Ground-state bootstrap of a soft mode with three components

On the whole of ℝ³, with ħ = 1, H = ½(p_x² + p_y² + p_z²) + V and
  V = −0.25(x² + y² + z²) + 0.25(x² + y² + z²)² − 2(xy + yz + xz).
Bound the ground energy E₀ on both sides.

Bounds, including derived ones, are rounded outwards (lower ones down, upper ones up). Widths and growth factors come from the printed numbers, and keep two significant digits.

Expanded, V = 0.25x⁴ + 0.5x²y² + 0.5x²z² + 0.25y⁴ + 0.5y²z² + 0.25z⁴ − 0.25x² − 2xy − 2xz − 0.25y² − 2yz − 0.25z². The ground state is invariant under (x, y, z) → (−x, −y, −z), (y, z) → (z, y) and (x, y) → (y, x). The partial derivatives of V are
  V_x = x³ + xy² + xz² − 0.5x − 2y − 2z
  V_y = x²y + y³ + yz² − 2x − 0.5y − 2z
  V_z = x²z + y²z + z³ − 2x − 2y − 0.5z
Stationarity, ⟨[H, O]⟩ = 0, gives
  O = xp_x: ⟨p_x²⟩ = ⟨x⁴⟩ + ⟨x²y²⟩ + ⟨x²z²⟩ − 0.5⟨x²⟩ − 2⟨xy⟩ − 2⟨xz⟩
So E₀ = ⟨ε⟩, with ε = 0.75x⁴ + 1.5x²y² + 1.5x²z² + 0.75y⁴ + 1.5y²z² + 0.75z⁴ − 0.5x² − 4xy − 4xz − 0.5y² − 4yz − 0.5z².

Every state has ⟨O†O⟩ ≥ 0, and the ground state also has ⟨O†[H, O]⟩ ≥ 0, as O cannot lower its energy. For O = ∂_x + W, with a polynomial W, these are ⟨P⟩ ≥ 0 and ⟨N⟩ ≥ 0, where
  P = xV_x + W² − W_x, N = ½V_xx − 2WV_x + 0.5|∇W|², and likewise in the other variables.

From below:
  O = ∂_x + 1.6x − 0.8y − 0.8z: P₁ = x⁴ + x²y² + x²z² + 2.06x² − 4.56xy − 4.56xz + 0.64y² + 1.28yz + 0.64z² − 1.6
  O = ∂_y − 0.8x + 1.6y − 0.8z: P₂ = x²y² + y⁴ + y²z² + 0.64x² − 4.56xy + 1.28xz + 2.06y² − 4.56yz + 0.64z² − 1.6
  O = ∂_z − 0.8x − 0.8y + 1.6z: P₃ = x²z² + y²z² + z⁴ + 0.64x² + 1.28xy − 4.56xz + 0.64y² − 4.56yz + 2.06z² − 1.6
  ε − 0.5P₁ − 0.5P₂ − 0.5P₃ = 0.25x⁴ + 0.5x²y² + 0.5x²z² + 0.25y⁴ + 0.5y²z² + 0.25z⁴ − 2.17x² − 0.08xy − 0.08xz − 2.17y² − 0.08yz − 2.17z² + 2.4
This equals −2.7 + vᵀGv, where the positive pivots of G's Gaussian elimination show that it is a sum of squares:
  v = (z², yz, y², xz, xy, x², 1), G = [0.25, 0, 0.23, 0, 0.014, 0.23, −1.085; 0, 0.04, 0, −0.014, −0.014, 0.014, −0.04; 0.23, 0, 0.25, 0.014, 0, 0.23, −1.085; 0, −0.014, 0.014, 0.04, −0.014, 0, −0.04; 0.014, −0.014, 0, −0.014, 0.04, 0, −0.04; 0.23, 0.014, 0.23, 0, 0, 0.25, −1.085; −1.085, −0.04, −1.085, −0.04, −0.04, −1.085, 5.1], pivots ≈ 0.25, 0.040, 0.038, 0.030, 0.023, 0.024, 0.037
Hence E₀ ≥ −2.7.

From above:
  O = ∂_x + 1.2x − 0.2y − 0.2z: N₄ = −2.4x⁴ + 0.4x³y + 0.4x³z − 2.4x²y² − 2.4x²z² + 0.4xy³ + 0.4xy²z + 0.4xyz² + 0.4xz³ + 2.7x² + 4.6xy + 4.6xz − 0.3y² − 1.6yz − 0.3z² + 0.51
  O = ∂_y − 0.2x + 1.2y − 0.2z: N₅ = 0.4x³y − 2.4x²y² + 0.4x²yz + 0.4xy³ + 0.4xyz² − 2.4y⁴ + 0.4y³z − 2.4y²z² + 0.4yz³ − 0.3x² + 4.6xy − 1.6xz + 2.7y² + 4.6yz − 0.3z² + 0.51
  O = ∂_z − 0.2x − 0.2y + 1.2z: N₆ = 0.4x³z + 0.4x²yz − 2.4x²z² + 0.4xy²z + 0.4xz³ + 0.4y³z − 2.4y²z² + 0.4yz³ − 2.4z⁴ − 0.3x² − 1.6xy + 4.6xz − 0.3y² + 4.6yz + 2.7z² + 0.51
  −ε − 0.5N₄ − 0.5N₅ − 0.5N₆ = 0.45x⁴ − 0.4x³y − 0.4x³z + 0.9x²y² − 0.4x²yz + 0.9x²z² − 0.4xy³ − 0.4xy²z − 0.4xyz² − 0.4xz³ + 0.45y⁴ − 0.4y³z + 0.9y²z² − 0.4yz³ + 0.45z⁴ − 0.55x² + 0.2xy + 0.2xz − 0.55y² + 0.2yz − 0.55z² − 0.765
This equals −1.45 + vᵀGv:
  v = (z², yz, y², xz, xy, x², 1), G = [0.45, −0.2, 0.06, −0.2, 0.05, 0.06, −0.275; −0.2, 0.78, −0.2, −0.25, −0.25, 0.05, 0.1; 0.06, −0.2, 0.45, 0.05, −0.2, 0.06, −0.275; −0.2, −0.25, 0.05, 0.78, −0.25, −0.2, 0.1; 0.05, −0.25, −0.2, −0.25, 0.78, −0.2, 0.1; 0.06, 0.05, 0.06, −0.2, −0.2, 0.45, −0.275; −0.275, 0.1, −0.275, 0.1, 0.1, −0.275, 0.685], pivots ≈ 0.45, 0.69, 0.40, 0.52, 0.30, 0.22, 0.068
Hence E₀ ≤ 1.45.

Give weight 1 to x, y and z and weight 2 to each momentum. Both conditions, for all O up to a total weight, and stationarity, for products of two such O, form a semidefinite program in the moments. Its least and greatest ⟨H⟩ bound E₀, and its duals are checked exactly. The width between the bounds is relative to the zero-point energy, E₀ − min V ≈ 3.83.

constraints | free moments | lower | upper | width | seconds
⟨V⟩ with position moments only | 6 | −5.0626 | none | — | 0.04
weight 2, without ⟨O†[H, O]⟩ ≥ 0 | 6 | −2.59 | none | — | 0.04
weight 2 (13 operators) | 6 | −2.59 | 0.59 | 0.83 | 0.08
weight 3 (32 operators) | 15 | −1.38 | 0.27 | 0.43 | 0.2
weight 4 (71 operators) | 29 | −1.241 | −0.98 | 0.068 | 0.7
weight 5 (140 operators) | 54 | −1.23029 | −1.216 | 0.0037 | 4
weight 6 (259 operators) | 92 | −1.22948 | −1.2251 | 0.0011 | 44

Trial states give E₀ ≤ −1.209 (Hartree product) and E₀ ≤ −1.22935 (24 oscillator states a variable). The bootstrap's upper bound passes the first at weight 5.

With constraints left out at weight 5, each bound's distance from the opposite end of the best interval, [−1.22948, −1.22935], grows by the factor in brackets:

restriction | lower | upper
no product of two momenta | −1.242 (×13) | −1.02 (×16)
no O above weight 2 mixes variables | −1.66 (×460) | 0.35 (×120)
⟨O†O⟩ only without momenta | −1.2312 (×2.0) | −1.11 (×8.9)
⟨O†[H, O]⟩ ≥ 0 only to weight 4, stationarity kept | −1.241 (×12) | −0.98 (×19)
⟨O†O⟩ only to weight 4 | −1.2309 (×1.6) | −1.151 (×5.8)

The same constraints bound other means. The further columns are uncertified.

mean of | certified at weight 5 | a loose optimum at weight 2, without ⟨O†[H, O]⟩ ≥ 0 | Hartree product state
x² | [1.359, 1.371] | 1.505 | 1.37
xy | [1.151, 1.164] | 1.30 | 1.17
x⁴ | [2.834, 2.865] | 2.676 | 2.85
p_x² | [1.216, 1.236] | 0.84 | 1.25

The loose optimum has ⟨x⁴⟩/⟨x²⟩² = 1.18, while the true ratio is in [1.507, 1.552]. The variance of x is at least 1.359, so the dipole sum rule makes its polarizability at least 4 × 1.359² ≥ 7.387. The harmonic approximation min V + ½Σω, with min V ≈ −5.063 and ω ≈ 2.45, 2.45, 3, gives −1.113, which is provably too high.